Delsarte–Yudin bounds for 74 particles on the sphere S⁶ with the Riesz repulsion 1/r²

N = 74 classical particles lie on the unit sphere in ℝ⁷, and r is the chord between two. The energy E sums 1/r² over all 2701 pairs, and E₀ is its minimum.

Bounds are rounded outwards (lower ones down, upper ones up). Gaps come from the printed bounds, and shares of the gap are rounded so that they add up.

With t = x·y = 1 − r²/2, a pair has f(t) = 1/(2 − 2t). The zonal polynomials of S⁶ are P₁ = t, P₂ = (7t² − 1)/6, P₃ = (3t³ − t)/2, P₄ = (33t⁴ − 18t² + 1)/16, P₅ = (143t⁵ − 110t³ + 15t)/48, P₆ = (143t⁶ − 143t⁴ + 33t² − 1)/32, … By the addition theorem, each structure factor S_k = 1 + (1/37) Σ_pairs P_k(t) is a sum of squares. For h = Σ c_k P_k,
E = 2738 c₀ − 37 h(1) + Σ_pairs (f − h) + 37 Σ_(k≥1) c_k S_k,
so E₀ ≥ 2738 c₀ − 37 h(1) if h ≤ f and c₁, c₂, … ≥ 0.

Where should h touch f? The uniform moments are ⟨t^j⟩ = 0, 1/7, 0, 1/21, 0, 5/231, … If S₁ to S_m vanished, a particle's 73 partners would have Σ t^j = 74⟨t^j⟩ − 1 = −1, 67/7, −1, 53/21, −1, 139/231, … up to j = m. Rule m, the Gauss or Radau quadrature for these sums, puts w partners at each root t of a polynomial. As f's derivatives are nonnegative, its Hermite interpolant there is an h ≤ f. Each has c_k ≥ 0, and proves E₀ ≥ 37 Σ w f. The last column is the rule's own 1 + Σ w P_(m+1)(t), which no real configuration can make negative. All entries are calculated from the unrounded t and w.
m | polynomial | t (w) | f(t) | lower bound | S_(m+1)
1 | 73t + 1 | −0.014 (73) | 0.4932 | 1332 | −11
2 | (t + 1)(42t − 5) | −1 (8.66), 0.119 (64.34) | 0.2500, 0.5676 | 1431 | −11
3 | 77t² + 7t − 10 | −0.409 (33.31), 0.318 (39.69) | 0.3549, 0.7329 | 1513.7 | −2.5
4 | (t + 1)(45t² − 3t − 5) | −1 (1.6), −0.302 (38.36), 0.368 (33.04) | 0.2500, 0.3841, 0.7916 | 1527.67 | −1.4
5 | 117t³ + 63t² − 25t − 7 | −0.720 (6.52), −0.212 (37.11), 0.393 (29.37) | 0.2907, 0.4127, 0.8236 | 1531.85 | 1.9
At m = 6, the rule has a root outside (−1, 1). Rule 5 has S₇ = 2.7, S₈ = 0.12, S₉ = 0.021, S₁₀ = 1.5, S₁₁ = 1.2, and nothing negative up to k = 20, so by duality those degrees add nothing.

For an explicit h of degree 5, round the nodes to −0.7, −0.7, −0.2, −0.2, 0.4, 0.4 (doubled where h is tangent). Calculated unrounded and shown to 5 decimals, f's divided differences are
order 0: 0.29412, 0.29412, 0.41667, 0.41667, 0.83333, 0.83333
order 1: 0.17301, 0.2451, 0.34722, 0.69444, 1.38889
order 2: 0.14418, 0.20425, 0.5787, 1.15741
order 3: 0.12015, 0.34041, 0.96451
order 4: 0.20024, 0.56736
order 5: 0.33374
h = 0.29412 + 0.17301(t + 0.7) + 0.14418(t + 0.7)² + 0.12015(t + 0.7)²(t + 0.2) + 0.20024(t + 0.7)²(t + 0.2)² + 0.33374(t + 0.7)²(t + 0.2)²(t − 0.4)
= 0.49895 + 0.49073t + 0.49327t² + 0.60407t³ + 0.66748t⁴ + 0.33374t⁵
= 0.6012 + 0.74265 P₁ + 0.73487 P₂ + 0.57386 P₃ + 0.32363 P₄ + 0.11202 P₅.
Here f − h = (t + 0.7)²(t + 0.2)²(t − 0.4)² f⁽⁶⁾(ξ)/720 ≥ 0, h(1) = 3.0882 and E₀ ≥ 1531.8.

The best of 1000 numerical descents has, numerically, 13 kinds of site, with t from −1 to 0.558. Its verified energy gives 1531.85 ≤ E₀ ≤ 1534.35. Random positions average 1688.1, so the correlation energy (the amount that the upper bound saves) is 153.8. Relative to the correlation energy, the gap is 132% at degree 1, 67% at 2, 13% at 3, 4.3% at 4 and 1.6% at 5.

Of the remaining gap of 2.50, Σ (f − h) supplies 41.5% (all shares are uncertified, and from unrounded values). Here the trial's pairs are assigned to the relaxed optimum's nearest shell in t:
r | partners, relaxed | partners, trial | share of gap
1.102 | 29.4 | 27.73 | 18.9%
1.557 | 37.1 | 39.78 | 17.8%
1.855 | 6.52 | 5.49 | 4.8%
The S_k supply 58.5%. Forbidding P_k at degree 5 adds the last column to the relative gap. A 0 means zero within the solvers' tolerance.
k | c_k | relaxed S_k | trial S_k | share of gap | loss
1 | 0.740 | 0 | 4.1×10⁻⁶ | under 0.1% | 415%
2 | 0.729 | 0 | 0.0012 | 1.3% | 130%
3 | 0.564 | 0 | 0.013 | 11.2% | 60%
4 | 0.315 | 0 | 0.045 | 20.9% | 12%
5 | 0.105 | 0 | 0.16 | 25.1% | 2.7%

No slack term can exceed the gap, so a ground state has every r ≥ 0.45 (by interval bounds on the last f − h; the trial's least is 0.940) and S₁ ≤ 2.50/(37c₁) ≤ 0.092, or |Σx| ≤ 2.7.